Bound states of a network with eleven attractive vertices and four leads

The wires are AB, BC, DE, EF, GH, HJ, IK, IL of length 1; BD, CN, DF, EL, FG, HI, KM, KN of length 2. Half-infinite leads start at D, E, F and K. A continuous ψ has the energy ∫ψ′² + Σαψ(vertex)², with α = −2 at C and K; α = −1 at B, E, F, G, H, I, J, L and N; α = 0 at A, D and M. Count the levels λ = −κ² below the continuum, and bound them.

Bounds on λ and κ are rounded outwards (lower ones down, upper ones up), and for the supersolution κ coth κℓ is rounded down and κ/sinh κℓ up. Percentages and factors come from the printed bounds, and are rounded up.

For given vertex values, named after the vertices, the least energy is approached with ψ linear on the wires and nearly constant on the leads:

A² + 3B²/2 − C²/2 + 2D² + 3E²/2 + F² + G²/2 + 3H²/2 + 3I²/2 + L²/2 + M²/2 − 2AB − 2BC − BD − CN − 2DE − DF − 2EF − EL − FG − 2GH − HI − 2HJ − 2IK − 2IL − KM − KN
= (A − B)² + (1/2)(M − K)² + (1/2)(B − 2C − D)² − (5/2)(C + 2D/5 + N/5)² + (1/2)(G − F − 2H)² − (1/2)(K + 2I + N)² + (1/2)(L − E − 2I)² + (3/5)(N + D/3 + 5I/3)² + (11/6)(D − 6E/11 − 3F/11 − 2I/11)² + (5/11)(E − 14F/5 − 13I/5)² − (16/5)(F + 5H/16 + 17I/16)² + (5/16)(I + 9H/5)² − (6/5)(H + 5J/6)² + (5/6)J².

With four negative squares, there are exactly four negative levels.

Cutting every wire at its midpoint lowers all levels, and forcing ψ = 0 at a vertex's neighbours raises the lowest. Either way, each attractive vertex is left at the centre of a star, whose κ solves one equation.

vertex | cut star | pinned star
B, H, I | κ[2 tanh(κ/2) + tanh(κ)] = 1, κ ≤ 0.745 | unbound: Σ1/ℓ = 5/2 ≥ 1
C | κ[tanh(κ/2) + tanh(κ)] = 2, κ ≤ 1.362 | κ[coth(κ) + coth(2κ)] = 2, κ ≥ 0.742
E | κ[1 + 2 tanh(κ/2) + tanh(κ)] = 1, κ ≤ 0.509 | unbound: Σ1/ℓ = 5/2 ≥ 1
F | κ[1 + tanh(κ/2) + 2 tanh(κ)] = 1, κ ≤ 0.474 | unbound: Σ1/ℓ = 2 ≥ 1
G, L | κ[tanh(κ/2) + tanh(κ)] = 1, κ ≤ 0.888 | unbound: Σ1/ℓ = 3/2 ≥ 1
J | κ[tanh(κ/2)] = 1, κ ≤ 1.544 | unbound: Σ1/ℓ = 1 ≥ 1
K | κ[1 + tanh(κ/2) + 2 tanh(κ)] = 2, κ ≤ 0.758 | unbound: Σ1/ℓ = 2 ≥ 2
N | κ[2 tanh(κ)] = 1, κ ≤ 0.772 | unbound: Σ1/ℓ = 1 ≥ 1

So −2.39 ≤ λ₁ ≤ −0.550.

For given vertex values, the least energy plus κ²∫ψ² is a quadratic form. Its matrix Q has the diagonal α + κ×(leads) + Σκ coth κℓ and the off-diagonals −κ/sinh κℓ. At κ = 1.04, (κ coth κℓ, κ/sinh κℓ) is (1.336, 0.841) for ℓ = 1; (1.072, 0.264) for ℓ = 2. Rounded down and applied to (13, 20, 50, 2, 1, 1, 8, 13, 3, 33, 3, 2, 1, 13), Q gives

A: 1.336×13 − 0.841×20 = 0.548
B: 2.744×20 − 0.841×(13 + 50) − 0.264×2 = 1.369
C: 0.408×50 − 0.841×20 − 0.264×13 = 0.148
D: 4.520×2 − 0.264×(20 + 1) − 0.841×1 = 2.655
E: 3.784×1 − 0.841×(2 + 1) − 0.264×2 = 0.733
F: 3.520×1 − 0.264×(2 + 8) − 0.841×1 = 0.039
G: 1.408×8 − 0.264×1 − 0.841×13 = 0.067
H: 2.744×13 − 0.841×(8 + 33) − 0.264×3 = 0.399
I: 2.744×3 − 0.264×13 − 0.841×(3 + 2) = 0.595
J: 0.336×33 − 0.841×13 = 0.155
K: 2.520×3 − 0.841×3 − 0.264×(1 + 13) = 1.341
L: 1.408×2 − 0.264×1 − 0.841×3 = 0.029
M: 1.072×1 − 0.264×3 = 0.28
N: 1.144×13 − 0.264×(50 + 3) = 0.88

Such a positive vector with no negative row (a supersolution) makes Q positive semidefinite, so λ₁ ≥ −1.0816. In general Q has one negative pivot for each level below −κ². Take the pivots from A to N.

At κ = 1.03 they are 1.33, 2.19, 0.071, 4.31, 3.59, 3.25, 1.37, 2.21, 2.69, 0.0054, 2.04, 0.801, 1.02, 0.041, and at 1.029 the negative one is N's −0.0031, so −1.0609 ≤ λ₁ ≤ −1.0588.
At κ = 1.027 they are 1.33, 2.18, 0.065, 4.28, 3.58, 3.24, 1.37, 2.20, 2.69, 0.0015, 1.54, −0.238, 1.13, 0.087, and at 1.026 the negative ones are K's −1.8 and N's −0.088, so −1.0548 ≤ λ₂ ≤ −1.0526.
At κ = 0.648 they are 1.14, 1.26, −0.803, 3.27, 2.41, 1.79, 0.807, 0.946, 1.87, −0.861, 0.866, 0.183, 0.391, 0.020, and at 0.647 the negative ones are C's −0.81, J's −0.87 and N's −0.0062, so −0.4200 ≤ λ₃ ≤ −0.4186.
At κ = 0.387 they are 1.05, 0.788, −1.56, 2.57, 1.71, 0.779, 0.382, −0.798, 1.95, 1.08, 0.071, −4.53, 0.460, 0.00027, and at 0.386 the negative ones are C's −1.6, H's −0.81, L's −4.7 and N's −0.0081, so −0.14977 ≤ λ₄ ≤ −0.14899.

Against those upper bounds, κ² of the deepest cut stars overstates the binding energies by at most a factor of 2.3, 77%, 89% and a factor of 5.3, and the supersolution, with κ set just above the numerical ground state's, overstates the first by at most 2.2%.

With R the inverse of the zero-energy form's matrix, changing one α by −1/Rᵥᵥ makes that form singular, and a level passes through zero.

vertex | α | Rᵥᵥ | the count becomes
A | 0 | 27/10 | 5 for α < −10/27 ≈ −0.370
B | −1 | 17/10 | 5 for α < −27/17 ≈ −1.59
C | −2 | 3/10 | 5 for α < −16/3
D | 0 | 1/2 | 5 for α < −2
E | −1 | 1/5 | 5 for α < −6
F | −1 | 33/10 | 5 for α < −43/33 ≈ −1.30
G | −1 | 53/10 | 5 for α < −63/53 ≈ −1.19
H | −1 | 0 | 4 for every α
I | −1 | 16/5 | 5 for α < −21/16 ≈ −1.31
J | −1 | 6/5 | 5 for α < −11/6 ≈ −1.83
K | −2 | 3/10 | 5 for α < −16/3
L | −1 | 51/5 | 5 for α < −56/51 ≈ −1.10
M | 0 | 23/10 | 5 for α < −10/23 ≈ −0.435
N | −1 | 19/2 | 5 for α < −21/19 ≈ −1.11